Conserved strings in an Ising–XXZ model on two triangles that share a side

Each site has a spin ½ with Pauli matrices X, Y, Z, and a string is a product of these. Find the lowest eigenvalue E₀, and the next, of
  (a) H = −Z₁Z₂ − Z₁Z₃ − 2Z₂Z₃ − Z₂Z₄ − Z₃Z₄ + 4X₃X₄ + 4Y₃Y₄ + 4X₁X₂ + 4Y₁Y₂
  (b) H = Z₁Z₂ + Z₁Z₃ + Z₂Z₃ + Z₂Z₄ + Z₃Z₄ + 3X₃X₄ + 3Y₃Y₄ + 3X₁X₂ + 3Y₁Y₂
  (c) H = −4Z₁Z₂ − 2Z₁Z₃ − 2Z₂Z₃ − 2Z₂Z₄ − 2Z₃Z₄ + 3X₂X₃ + 3Y₂Y₃
  (d) H = 3Z₁Z₂ − Z₁Z₃ − Z₂Z₃ − Z₂Z₄ − Z₃Z₄ + 2X₃X₄ + 2Y₃Y₄ + 2X₁X₂ + 2Y₁Y₂

Lower bounds are rounded down. Percentages come from the rounded numbers as printed.

(a) A sum Σ aP of mutually anticommuting strings squares to Σ a², so it is at least −√(Σ a²). Splitting the terms into such groups,
  4Y₁Y₂ − Z₁Z₃ ≥ −√(16 + 1) = −√17
  −2Z₂Z₃ + 4X₃X₄ ≥ −√(4 + 16) = −2√5
  −Z₂Z₄ + 4Y₃Y₄ ≥ −√(1 + 16) = −√17
  4X₁X₂ − Z₁Z₂ − Z₃Z₄ ≥ −6 (term by term)
and E₀ ≥ −6 − 2√5 − 2√17 ≥ −18.7184.

The independent strings q₁ = Z₁Z₂, q₂ = Z₃Z₄ and q₃ = X₁X₂X₃X₄ commute with each other and with every term, so each can be set to ±1. Since Z₂Z₃ = q₁·Z₁Z₃, Z₂Z₄ = q₁q₂·Z₁Z₃, Y₃Y₄ = −q₂·X₃X₄, X₁X₂ = q₃·X₃X₄, Y₁Y₂ = −q₁q₃·X₃X₄, Z₁Z₂ = q₁, Z₃Z₄ = q₂,
  H = −q₁ − q₂ + (−1 − 2q₁ − q₁q₂)Z₁Z₃ + (4 − 4q₂ + 4q₃ − 4q₁q₃)X₃X₄.
Here Z₁Z₃ and X₃X₄ anticommute. In a sector their sum is traceless, and gives a square root with either sign.

Each row is a sector. Its lowest level is the constant, if any, minus the length of each vector of coefficients.
q₁ q₂ q₃ | constant | coefficients of Z₁Z₃, X₃X₄ | lowest level
+ + + | −2 | (−4, 0) | −6
+ + − | −2 | (−4, 0) | −6
+ − + | 0 | (−2, 8) | −2√17 ≈ −8.246
+ − − | 0 | (−2, 8) | −2√17 ≈ −8.246
− + + | 0 | (2, 8) | −2√17 ≈ −8.246
− + − | 0 | (2, −8) | −2√17 ≈ −8.246
− − + | 2 | (0, 16) | −14
− − − | 2 | (0, 0) | 2

Each choice of the q's and of the roots' signs holds one state. So E₀ = −14, with one state. The next level is −2√17, and the gap is 14 − 2√17 ≈ 5.7538. The first bound was 34% too low.

(b) Grouping the terms,
  3Y₁Y₂ + Z₂Z₃ ≥ −√(9 + 1) = −√10
  Z₁Z₃ + 3X₃X₄ ≥ −√(1 + 9) = −√10
  Z₂Z₄ + 3Y₃Y₄ ≥ −√(1 + 9) = −√10
  3X₁X₂ + Z₁Z₂ + Z₃Z₄ ≥ −5 (term by term)
and E₀ ≥ −5 − 3√10 ≥ −14.4869.

As before,
  H = q₁ + q₂ + (1 + q₁ + q₁q₂)Z₁Z₃ + (3 − 3q₂ + 3q₃ − 3q₁q₃)X₃X₄.

q₁ q₂ q₃ | constant | coefficients of Z₁Z₃, X₃X₄ | lowest level
+ + + | 2 | (3, 0) | −1
+ + − | 2 | (3, 0) | −1
+ − + | 0 | (1, 6) | −√37 ≈ −6.083
+ − − | 0 | (1, 6) | −√37 ≈ −6.083
− + + | 0 | (−1, 6) | −√37 ≈ −6.083
− + − | 0 | (−1, −6) | −√37 ≈ −6.083
− − + | −2 | (1, 12) | −2 − √145 ≈ −14.042
− − − | −2 | (1, 0) | −3

Each choice of the q's and of the roots' signs holds one state. So E₀ = −2 − √145 ≈ −14.0416, with one state. The next level is −√37, and the gap is 2 − √37 + √145 ≈ 7.9588. The first bound was 3.2% too low.

(c) Grouping the terms,
  −4Z₁Z₂ + 3X₂X₃ ≥ −√(16 + 9) = −5
  3Y₂Y₃ − 2Z₂Z₄ ≥ −√(9 + 4) = −√13
  −2Z₁Z₃ − 2Z₂Z₃ − 2Z₃Z₄ ≥ −6 (term by term)
and E₀ ≥ −11 − √13 ≥ −14.6056.

The independent strings q₁ = Z₂Z₃ and q₂ = Z₁Z₄ commute with each other and with every term, so each can be set to ±1. Since Z₁Z₃ = q₁·Z₁Z₂, Z₂Z₄ = q₂·Z₁Z₂, Z₃Z₄ = q₁q₂·Z₁Z₂, Y₂Y₃ = −q₁·X₂X₃, Z₂Z₃ = q₁,
  H = −2q₁ + (−4 − 2q₁ − 2q₂ − 2q₁q₂)Z₁Z₂ + (3 − 3q₁)X₂X₃.
Here Z₁Z₂ and X₂X₃ anticommute. In a sector their sum is traceless, and gives a square root with either sign.

q₁ q₂ | constant | coefficients of Z₁Z₂, X₂X₃ | lowest level
+ + | −2 | (−10, 0) | −12
+ − | −2 | (−2, 0) | −4
− + | 2 | (−2, 6) | 2 − 2√10 ≈ −4.325
− − | 2 | (−2, 6) | 2 − 2√10 ≈ −4.325

Each choice of the q's and of the roots' signs holds two states. So E₀ = −12, with two states. The next level is 2 − 2√10, and the gap is 14 − 2√10 ≈ 7.6754. The first bound was 22% too low.

(d) Grouping the terms,
  2Y₁Y₂ − Z₁Z₃ ≥ −√(4 + 1) = −√5
  −Z₂Z₃ + 2X₃X₄ ≥ −√(1 + 4) = −√5
  −Z₂Z₄ + 2Y₃Y₄ ≥ −√(1 + 4) = −√5
  2X₁X₂ + 3Z₁Z₂ − Z₃Z₄ ≥ −6 (term by term)
and E₀ ≥ −6 − 3√5 ≥ −12.7083.

The independent strings q₁ = Z₁Z₂, q₂ = Z₃Z₄ and q₃ = X₁X₂X₃X₄ commute with each other and with every term, so each can be set to ±1. Since Z₂Z₃ = q₁·Z₁Z₃, Z₂Z₄ = q₁q₂·Z₁Z₃, Y₃Y₄ = −q₂·X₃X₄, X₁X₂ = q₃·X₃X₄, Y₁Y₂ = −q₁q₃·X₃X₄, Z₁Z₂ = q₁, Z₃Z₄ = q₂,
  H = 3q₁ − q₂ + (−1 − q₁ − q₁q₂)Z₁Z₃ + (2 − 2q₂ + 2q₃ − 2q₁q₃)X₃X₄.
Here Z₁Z₃ and X₃X₄ anticommute. In a sector their sum is traceless, and gives a square root with either sign.

q₁ q₂ q₃ | constant | coefficients of Z₁Z₃, X₃X₄ | lowest level
+ + + | 2 | (−3, 0) | −1
+ + − | 2 | (−3, 0) | −1
+ − + | 4 | (−1, 4) | 4 − √17 ≈ −0.123
+ − − | 4 | (−1, 4) | 4 − √17 ≈ −0.123
− + + | −4 | (1, 4) | −4 − √17 ≈ −8.123
− + − | −4 | (1, −4) | −4 − √17 ≈ −8.123
− − + | −2 | (−1, 8) | −2 − √65 ≈ −10.062
− − − | −2 | (−1, 0) | −3

Each choice of the q's and of the roots' signs holds one state. So E₀ = −2 − √65 ≈ −10.0623, with one state. The next level is −4 − √17, and the gap is −2 − √17 + √65 ≈ 1.9392. The first bound was 26% too low.